Stretching zero-point energy of difluoro(fluoromethyl)silane

Consider the 7 bonds of difluoro(fluoromethyl)silane (SMILES FC[SiH](F)F), with the dihedral H–Si–C–F near 50°, leaving out all other motion: 1 is Si–F (1.616 Å, a = 1.77 Å⁻¹); 2 is C–Si (1.883 Å, a = 1.53 Å⁻¹); 3 is C–F (1.390 Å, a = 1.96 Å⁻¹); 4 is Si–F (1.619 Å, a = 1.77 Å⁻¹); 5 is Si–H (1.476 Å, a = 1.46 Å⁻¹); 6 is C–H (1.106 Å, a = 1.95 Å⁻¹); 7 is C–H (1.106 Å, a = 1.95 Å⁻¹). With Δrᵢ a bond's extension and aᵢ its Morse parameter, let xᵢ = aᵢΔrᵢ ∈ ℝ, pᵢ = −i∂/∂xᵢ and yᵢ = 1 − exp(−xᵢ). Wilson's kinetic matrix and B3LYP/def2-SVP force constants, rounded and without couplings under 0.4%, give symmetric matrices g and f. In cm⁻¹, H = p·gp + y·fy, with

p·gp = 4.67(p₁² + p₄²) + 4.7p₂² + 8.81p₃² + 36.9p₅² + 68.9(p₆² + p₇²) − 1.1(p₁p₂ + p₁p₄ + p₂p₅) − 0.99p₁p₅ − 2.8p₂p₃ − 0.96p₂p₄ − 3(p₂p₆ + p₂p₇) − 3.5p₃p₆ − 3.6p₃p₇ − p₄p₅ − 3.2p₆p₇,
y·fy = 45400y₁² + 31200y₂² + 37300y₃² + 44800y₄² + 36300y₅² + 34000y₆² + 34100y₇² + 1100y₁y₂ + 1000(y₁y₃ + y₁y₅) + 2100y₁y₄ + 4300y₂y₃ + 1200y₂y₄ + 580y₂y₆ + 630y₂y₇ + 990y₃y₄ + 790y₃y₅ + 2900y₃y₆ + 2800y₃y₇ + 960y₄y₅ + 460y₆y₇.

Bound its lowest eigenvalue E. All claims are about this model, not about experiment.

Bounds, including any figure marked "at least", are rounded outwards (lower ones down, upper ones up); within lower bounds, ε and d·η/2 are rounded up, and the bonds' energies down. The percentages below come from the printed numbers.

Uncoupled, each bond would be a Morse oscillator with energy √(gᵢᵢfᵢᵢ) − gᵢᵢ/4, in all 459.287 + 381.761 + 571.045 + 456.234 + 1148.130 + 1513.330 + 1515.580 = 6045.367. Since |2gᵢⱼpᵢpⱼ| ≤ ε(gᵢᵢpᵢ² + gⱼⱼpⱼ²) for ε = |gᵢⱼ|/√(gᵢᵢgⱼⱼ), and likewise for f, paying for the cross terms leaves the shares (0.726, 0.351, 0.636, 0.74, 0.881, 0.82, 0.818) of the gᵢᵢ and (0.935, 0.885, 0.818, 0.934, 0.964, 0.943, 0.943) of the fᵢᵢ. So E ≥ 378.52 + 213.01 + 412.07 + 379.4 + 1058.45 + 1331.77 + 1332.14 = 5105.36, and with one quantum in bond 2 the next level is at least 5528.92.

Completing a square with any vector field F(x) gives p·gp ≥ div F − F·g⁻¹F. Take F = N(y − η) for a matrix N with diagonal d, so that div F = Σdᵢ(1 − yᵢ), and put η = f⁻¹d/2. What remains is a quadratic form, and

E ≥ tr N − d·η/2 whenever f − Nᵀg⁻¹N ⪰ 0.

For N = diag(395.6, 224.1, 487.9, 396.8, 1118.4, 1449.8, 1450.5) that matrix has the pivots 10700, 18900, 8060, 8280, 1550, 1990, 0.159, and E ≥ 5523.1 − 41.91. The choice N = √(gf) makes the matrix vanish. Its trace is half the sum of the harmonic frequencies 706.7, 888.4, 959.3, 1146.8, 2314.7, 3033.9, 3088.3, which before their rounding is at least 6069.068. It has d = (458.02, 372.48, 565.44, 455.14, 1157.04, 1529.36, 1531.59) and η = (0.00464, 0.00500, 0.00531, 0.00468, 0.0158, 0.0221, 0.0220), whose unrounded values give d·η/2 ≤ 47.436.

From above, take the product of exp(−bᵢ(1 − mᵢ)xᵢ + bᵢyᵢ), with b = (98.6, 81.48, 65.07, 97.94, 31.36, 22.21, 22.25) and means ⟨y⟩ = m = (0.00467, 0.00516, 0.00541, 0.0047, 0.0158, 0.0221, 0.0221). Its energy is 2999.59 (kinetic) + 2999.80 (variances) + 47.75 (m·fm). Ritz's method multiplies it by polynomials in y. Each distance below is to the best opposite bound, 6021.632 or 6021.706, relative to the anharmonic correction 47.436.

method | bound | distance | time
N diagonal | ≥ 5481.19 | 1140% | 30 ms
N on bonds that meet (31 entries) | ≥ 6017.4 | 9.1% | 50 ms
N full (49 entries) | ≥ 6021.632 | 0.16% | 20 ms
degree 0 (1 function) | ≤ 6047.2 | 54% | 50 ms
degree 2 (36 functions) | ≤ 6022.50 | 1.8% | 60 ms
degree 4 (330 functions) | ≤ 6021.731 | 0.21% | 70 ms
degree 6 (1716 functions) | ≤ 6021.707 | 0.16% | 100 ms
degree 8 (6435 functions) | ≤ 6021.706 | 0.16% | 500 ms

Temple's inequality cannot start, since 5528.92 is 493 below the trial energy. So 6021.632 ≤ E ≤ 6021.706 for difluoro(fluoromethyl)silane, and the uncoupled value is too high by at least 23.

Forcing some entries of N to zero, and maximizing its trace again, shows what the 5 kinds of pair with the largest |NᵢⱼNⱼᵢ| are worth; the loss is the fall in the lower bound. Couplings are relative to the geometric mean of the diagonal, and the correlation of the y's is the Ritz state's.

pairs | bonds | in g | in f | correlation | loss
(2,3) | C–Si, C–F | −0.218 | 0.063 | −0.141 | 78
(1,2) | Si–F, C–Si | −0.117 | 0.015 | −0.068 | 42
(1,4) | Si–F, Si–F | −0.118 | 0.023 | −0.072 | 45
(2,6) | C–Si, C–H | −0.083 | 0.009 | −0.036 | 55
(2,7) | C–Si, C–H | −0.083 | 0.010 | −0.037 | 54

For other masses, recalculate the full N, and the Ritz value at degree 8 with b and m adapted to the new g. A deuteron on bond 5 makes g₅₅ = 19.09 and 5700.373 ≤ E ≤ 5700.449. A deuteron on bond 6 makes g₆₆ = 37.12 and 5619.843 ≤ E ≤ 5619.925. A deuteron on bond 7 makes g₇₇ = 37.12 and 5619.189 ≤ E ≤ 5619.270. In this model deuterium therefore prefers bond 7 (C–H), by at least 0.57 cm⁻¹.

Gaps and ratios use the printed bounds unless stated. Intermediate decimals and uncertified values are each rounded from full precision. The final lower bound is that of the full N, kept to eight decimals.